Closed-form bounds for a C₁₃H₁₃ radical with one hexagon in the Hubbard model

The molecule is C₁₃H₁₃, with the SMILES [CH2]C(=C)c1cccc(C=C)c1C=C. Its 13 carbons, numbered in that order, have one π orbital each, and the 13 bonds are 1–2–3, 4–5–…–10, 11–12–13, 2–4, 4–11 and 8–11. The Hamiltonian is H = −t Σ hᵢⱼ + U Σ nᵢ↑nᵢ↓, where hᵢⱼ = Σσ (c†ᵢσ cⱼσ + h.c.) hops along a bond. Here t = 1 and U = 1, so energies are in units of t.

We bracket E₀, the lowest energy of this finite lattice model with 13 π electrons, from the bond graph and its spectrum. Working figures are rounded, while bounds come from interval arithmetic.

Bounds are rounded outwards (lower ones down, upper ones up), and working figures to the nearest. Gaps and percentages come from the printed bounds.

The graph is bipartite, with the seven atoms 1, 3, 4, 6, 8, 10 and 12 on one sublattice and six on the other, so by Lieb's theorem the ground state has spin 1/2. Its adjacency matrix A has one zero eigenvalue, and the others are ±x, where y = x² solves y⁶ − 13y⁵ + 61y⁴ − 131y³ + 132y² − 56y + 8 = 0. So x = 2.353, 1.756, 1.414, 1.262, 0.699 and 0.549. Dropping the repulsion gives E₀ ≥ −2Σx ≥ −16.066.

At half filling the repulsion equals 0.5Σ(nᵢ − 1)². Give each atom all of its repulsion and half of each hop. Its d neighbours act as one orbital with hopping √d/2, so that star's lowest energy is 0.25 − √(0.0625 + d). With four of degree 1, five of degree 2 and four of degree 3, E₀ ≥ −4×0.7808 − 5×1.1862 − 4×1.5000 = −15.0542.

Langer and Mattis's bound splits H − 3.25 by spin, into two copies of Tσ + 0.25Σsᵢ(nᵢσ − ½), where Tσ is one spin's hopping and sᵢ = 2nᵢ,−σ − 1 = ±1 is conserved. With s the diagonal matrix of those signs, each is at least −½tr√(A² + 0.0625 − 0.25(As + sA)). Changing sign on one sublattice reverses only the last term, so by concavity it can be dropped:
E₀ ≥ 3.25 − tr√(A² + 0.0625) ≈ 3.25 − 2(2.366 + 1.774 + 1.436 + 1.287 + 0.742 + 0.603) − 0.25 = −13.416, and the certified bound is E₀ ≥ −13.416.

For upper bounds, let the two spins fill the negative levels of −A with opposite staggered potentials ±Δ. At Δ = 0.05, with ω = √(x² + Δ²), each eigenvalue ±x contributes −x²/ω to the hopping energy and Δ/ω to the total staggered moment.

x | eigenvalues | ω | x²/ω | Δ/ω
2.353 | 2 | 2.354 | 2.352 | 0.021
1.756 | 2 | 1.757 | 1.755 | 0.028
1.414 | 2 | 1.415 | 1.413 | 0.035
1.262 | 2 | 1.263 | 1.261 | 0.040
0.699 | 2 | 0.701 | 0.697 | 0.071
0.549 | 2 | 0.551 | 0.547 | 0.091
0.000 | 1 | 0.050 | 0.000 | 1.000

The hopping energy is −16.050, and the moment per atom is m = 0.1209. Each atom's double occupancy is (1 − mᵢ²)/4, and uneven moments only lower the total, so this spin-density wave's repulsion is at most 3.25(1 − m²) ≈ 3.202, and E₀ ≤ −12.848. A self-consistent unrestricted determinant reaches −12.956, with |n↑ − n↓| = 0.57 (1, 3), 0.10 (2), 0.02 (4, 5, 7, 11, 13), 0.01 (6, 12), 0.004 (8, 10) and 0.002 (9) on the atoms in brackets.

A product of singlets puts the six-electron ground state on the hexagon {4, 5, 6, 7, 8, 11} (at most −6.6011) and the two-electron one on 2–3, 9–10 and 12–13 (0.5 − √4.25 = −1.5616 each), and leaves one electron on atom 1. The other four bonds average to zero, so E₀ ≤ −11.285.

With the unrestricted determinant, −13.416 ≤ E₀ ≤ −12.956, a gap of 3.6% of that state's binding energy from separate atoms. Redoing the closed-form constructions at other U gives:

U | E₀ ≥ | ≤ spin-density wave | ≤ product of singlets | gap to the best of these
0.5 | −14.655 | −14.449 | −12.571 | 1.4%
2 | −11.381 | −9.790 | −9.117 | 16%
4 | −8.560 | −5.944 | −6.153 | 39%
8 | −5.513 | −3.171 | −3.464 | 59%
16 | −3.089 | −1.614 | −1.798 | 72%